Casimir inequalities for a spin-(3/2, ½) Heisenberg strip with two sites, two triangles and four squares per cell

Each cell n ∈ ℤ has spins aₙ and bₙ of lengths 3/2 and ½ (ħ = 1), and

H = Σₙ [aₙ·bₙ + bₙ·aₙ₊₂ + aₙ·aₙ₊₁ + aₙ·aₙ₊₂ + bₙ·bₙ₊₁].

Bound the ground-state energy per cell, e, in exact rationals by adding angular momenta.

Bounds and percentage ranges are rounded outwards (lower ends down, upper ends up), but a fraction's decimal after ≈ is rounded to the nearest. The gap and percentages come from the printed bounds.

Averaged over n, let x = ⟨aₙ·bₙ + bₙ·aₙ₊₂⟩/2, y = ⟨aₙ·aₙ₊₁⟩, z = ⟨aₙ·aₙ₊₂⟩ and u = ⟨bₙ·bₙ₊₁⟩, so that e = 2x + y + z + u. A block here is two groups of spins, with one coupling inside each and one between them. The pairs in a group of total length A add up to [A(A + 1) − Σs(s + 1)]/2, and groups of lengths A ≥ B have a scalar product in [−B(A + 1), AB]. A block's lowest level, averaged over its images under the lattice's symmetries, is a linear inequality on the means, and a linear program combines these.

Single bonds give x ≥ −5/4, y ≥ −15/4, z ≥ −15/4 and u ≥ −3/4, so e ≥ −5/2 − 15/4 − 15/4 − 3/4 = −43/4 = −10.75.

Blocks of three spins:
- (a₁ + b₁ + a₃)² ≥ 3/4 (spin ½ or more) puts its three pairs' sum at or above (3/4 − 2×15/4 − 3/4)/2, so 2x + z ≥ −15/4 (the last optimum had −25/4).
- With a₁ + a₃ of length 0, 1, 2 or 3, 4 b₁·(a₁ + a₃) + a₁·a₃ is at least 0 − 15/4 = −15/4, −4 − 11/4 = −27/4, −6 − 3/4 = −27/4 or −8 + 9/4 = −23/4, so 8x + z ≥ −27/4 (was −55/4).
- (a₁ + a₂ + a₃)² ≥ 3/4 (spin ½ or more) puts its three pairs' sum at or above (3/4 − 3×15/4)/2, so 2y + z ≥ −21/4 (was −45/4).
- b₂·(b₁ + b₃) ≥ −½×(1 + 1), so u ≥ −1/2 (was −3/4).
Then e = (1/3)(2x + z) + (1/6)(8x + z) + (1/2)(2y + z) + u ≥ −5/4 − 9/8 − 21/8 − 1/2 = −11/2 = −5.5. An optimal point is x = −1/2, y = −5/4, z = −11/4, u = −1/2.

Blocks of four spins:
- With a₂ + a₃ of length 0, 1, 2 or 3, (a₁ + a₄)·(a₂ + a₃) + 2 a₂·a₃ is at least 0 − 15/2 = −15/2, −4 − 11/2 = −19/2, −8 − 3/2 = −19/2 or −12 + 9/2 = −15/2, so 2y + z ≥ −19/4 (was −21/4).
Then e = (1/3)(2x + z) + (1/6)(8x + z) + (1/2)(2y + z) + u ≥ −5/4 − 9/8 − 19/8 − 1/2 = −21/4 = −5.25. An optimal point is x = −1/2, y = −1, z = −11/4, u = −1/2. Such blocks of five or six gain nothing in x, y, z and u alone.

Bring in the uncoupled p = ⟨bₙ·aₙ₊₁⟩ and q = ⟨aₙ·bₙ₊₁ + bₙ·aₙ₊₃⟩/2, which must cancel in the end:
- With a₁ + b₂ + a₃ of length ½, 3/2, 5/2 or 7/2, 3 b₁·(a₁ + b₂ + a₃) + a₁·b₂ + a₁·a₃ + b₂·a₃ is at least −9/4 − 15/4 = −6, −15/4 − 9/4 = −6, −21/4 + 1/4 = −5 or −27/4 + 15/4 = −3, so 6x + z + 3u + p + q ≥ −6.
- With a₁ + a₃ of length 0, 1, 2 or 3, −2 b₂·(a₁ + a₃) + a₁·a₃ is at least 0 − 15/4 = −15/4, −1 − 11/4 = −15/4, −2 − 3/4 = −11/4 or −3 + 9/4 = −3/4, so z − 2p − 2q ≥ −15/4.
Then e = (1/3)(6x + z + 3u + p + q) + (1/2)(2y + z) + (1/6)(z − 2p − 2q) ≥ −2 − 19/8 − 5/8 = −5. An optimal point is x = −1/3, y = −11/12, z = −35/12, u = −1/2, p = 7/12, q = −1/6.

Bring in the uncoupled r = ⟨aₙ·aₙ₊₃⟩ and t = ⟨aₙ·aₙ₊₄⟩, which must cancel in the end:
- With a₁ + b₁ and a₂ + a₄ of lengths (1, 0), (1, 1), (1, 2), (1, 3), (2, 0), (2, 1), (2, 2) or (2, 3), −2 (a₁ + b₁)·(a₂ + a₄) + a₁·b₁ + 2 a₂·a₄ is at least −35/4, −35/4, −27/4, −11/4, −27/4, −35/4, −35/4 or −27/4, so x − 2y + 2z − 2p − 2q − 2r ≥ −35/4.
- With a₁ + a₂ + b₂ of length ½, 3/2, 5/2 or 7/2, −5 a₅·(a₁ + a₂ + b₂) + 3 (a₁·a₂ + a₁·b₂ + a₂·b₂) is at least −15/4 − 45/4 = −15, −45/4 − 27/4 = −18, −75/4 + 3/4 = −18 or −105/4 + 45/4 = −15, so 3x + 3y − 2q − 5r − 5t ≥ −18.
- With a₁ + b₂ + a₃ of length ½, 3/2, 5/2 or 7/2, 5 b₁·(a₁ + b₂ + a₃) + a₁·b₂ + a₁·a₃ + b₂·a₃ is at least −15/4 − 15/4 = −15/2, −25/4 − 9/4 = −17/2, −35/4 + 1/4 = −17/2 or −45/4 + 15/4 = −15/2, so 10x + z + 5u + p + q ≥ −17/2.
- With b₁ + b₂ of length 0 or 1, (a₁ + a₄)·(b₁ + b₂) + 4 b₁·b₂ is at least 0 − 3 = −3 or −4 + 1 = −3, so x + 2u + q ≥ −3/2.
- With a₁ + b₁ of length 1 or 2, −4 a₄·(a₁ + b₁) + 3 a₁·b₁ is at least −6 − 15/4 = −39/4 or −12 + 9/4 = −39/4, so 3x − 4q − 4r ≥ −39/4.
- With a₁ + a₂ + a₄ + a₅ of length 0, 1, 2, 3, 4, 5 or 6, 8 a₃·(a₁ + a₂ + a₄ + a₅) + 3 (a₁·a₂ + a₁·a₄ + a₁·a₅ + a₂·a₄ + a₂·a₅ + a₄·a₅) is at least −45/2, −79/2, −99/2, −105/2, −105/2, −99/2 or −87/2, so 22y + 19z + 6r + 3t ≥ −105/2.
- With a₁ + a₃ of length 0, 1, 2 or 3, −4 b₂·(a₁ + a₃) + a₁·a₃ is at least 0 − 15/4 = −15/4, −2 − 11/4 = −19/4, −4 − 3/4 = −19/4 or −6 + 9/4 = −15/4, so z − 4p − 4q ≥ −19/4.
- b₁·a₂ ≤ ½×3/2, so p ≤ 3/4.
Then e = (57/20116)(x − 2y + 2z − 2p − 2q − 2r) + (255/10058)(3x + 3y − 2q − 5r − 5t) + (892/5029)(10x + z + 5u + p + q) + (569/10058)(x + 2u + q) + (609/20116)(3x − 4q − 4r) + (425/10058)(22y + 19z + 6r + 3t) + (71/5029)(z − 4p − 4q) − (1159/10058)p ≥ −1995/80464 − 2295/5029 − 7582/5029 − 1707/20116 − 23751/80464 − 44625/20116 − 1349/20116 − 3477/40232 = −23841/5029 ≈ −4.7407.

All two-group blocks of up to six among nine consecutive spins (ordered a₁, b₁, a₂, …), with 13 unknowns, give e ≥ −4.5191 from 13 inequalities, a separate certificate that is not printed. The uncoupled p, q, r and t were picked with hindsight, by trying subsets of the means in this program's certificate.

From above, take products of blocks in which two groups at full length are coupled to their least total spin. The projection theorem gives the moments, and a bond between blocks has their product. Periods of 1, 2, 3 and 4 cells were searched.
- Single spins, repeated every four cells: point a₁, b₂, a₄, b₄ up and b₁, a₂, a₃, b₃ down. Then x = (−4×3/4 + 4×3/4)/8 = 0, y = (−2×9/4 + 2×9/4)/4 = 0, z = −9/4 and u = −1/4, so e ≤ −5/2 = −2.5.
- Pairs, repeated every four cells: couple a₁ with b₁ to total spin 1, pointing up, so that ⟨a₁·b₁⟩ = −5/4, ⟨aᶻ₁⟩ = 5/4 and ⟨bᶻ₁⟩ = −1/4; likewise a₄ with b₂, pointing down; couple b₃ with b₄ to a singlet, so that ⟨b₃·b₄⟩ = −3/4; point a₂ up and a₃ down. Then x = (−2×5/4 + 2×3/8 + 4×0)/8 = −7/32, y = (2×15/8 − 9/4 − 25/16)/4 = −1/64, z = −15/8 and u = (−1/16 + 2×0 − 3/4)/4 = −13/64, so e ≤ −81/32 ≈ −2.5313.
- Up to four spins, repeated every two cells: couple a₁ + b₂ (spin 2) with b₁ + a₂ (spin 2) to a singlet, so that, for example, ⟨a₁·a₂⟩ = −27/8, ⟨b₁·b₂⟩ = −3/8 and ⟨a₁·b₁⟩ = −9/8. Then x = (−2×9/8 + 2×0)/4 = −9/16, y = (−27/8 + 0)/2 = −27/16, z = 0 and u = (−3/8 + 0)/2 = −3/16, so e ≤ −3.

Numerically, locally translation-invariant density matrices on 8 spins certify e ≥ −4.336 (2 s for the best cluster tried), and a matrix-product state of bond dimension 32 certifies e ≤ −3.891 (1 s). The gap between the rational bounds −4.5191 (from all two-group blocks) and −3 is 1.52, about 39% of |e| ≈ 3.891. By the numerical bounds, the rational lower bound's own error is 12 to 42% of that gap.

The matrix-product state has x = −0.507, y = −1.345, z = −1.300, u = −0.232, p = 0.673, q = −0.207, r = 1.695 and t = −0.612 (uncertified). Its excess over −23841/5029, which includes its own error, is the sum of each inequality's slack times its multiplier:

inequality | slack | multiplier | product
x − 2y + 2z − 2p − 2q − 2r ≥ −35/4 | 4.011 | 57/20116 | 0.011
3x + 3y − 2q − 5r − 5t ≥ −18 | 7.443 | 255/10058 | 0.189
10x + z + 5u + p + q ≥ −17/2 | 1.436 | 892/5029 | 0.255
x + 2u + q ≥ −3/2 | 0.322 | 569/10058 | 0.018
3x − 4q − 4r ≥ −39/4 | 2.277 | 609/20116 | 0.069
22y + 19z + 6r + 3t ≥ −105/2 | 6.544 | 425/10058 | 0.277
z − 4p − 4q ≥ −19/4 | 1.586 | 71/5029 | 0.022
p ≤ 3/4 | 0.077 | 1159/10058 | 0.009

These products, from the rounded means, add up to 0.850.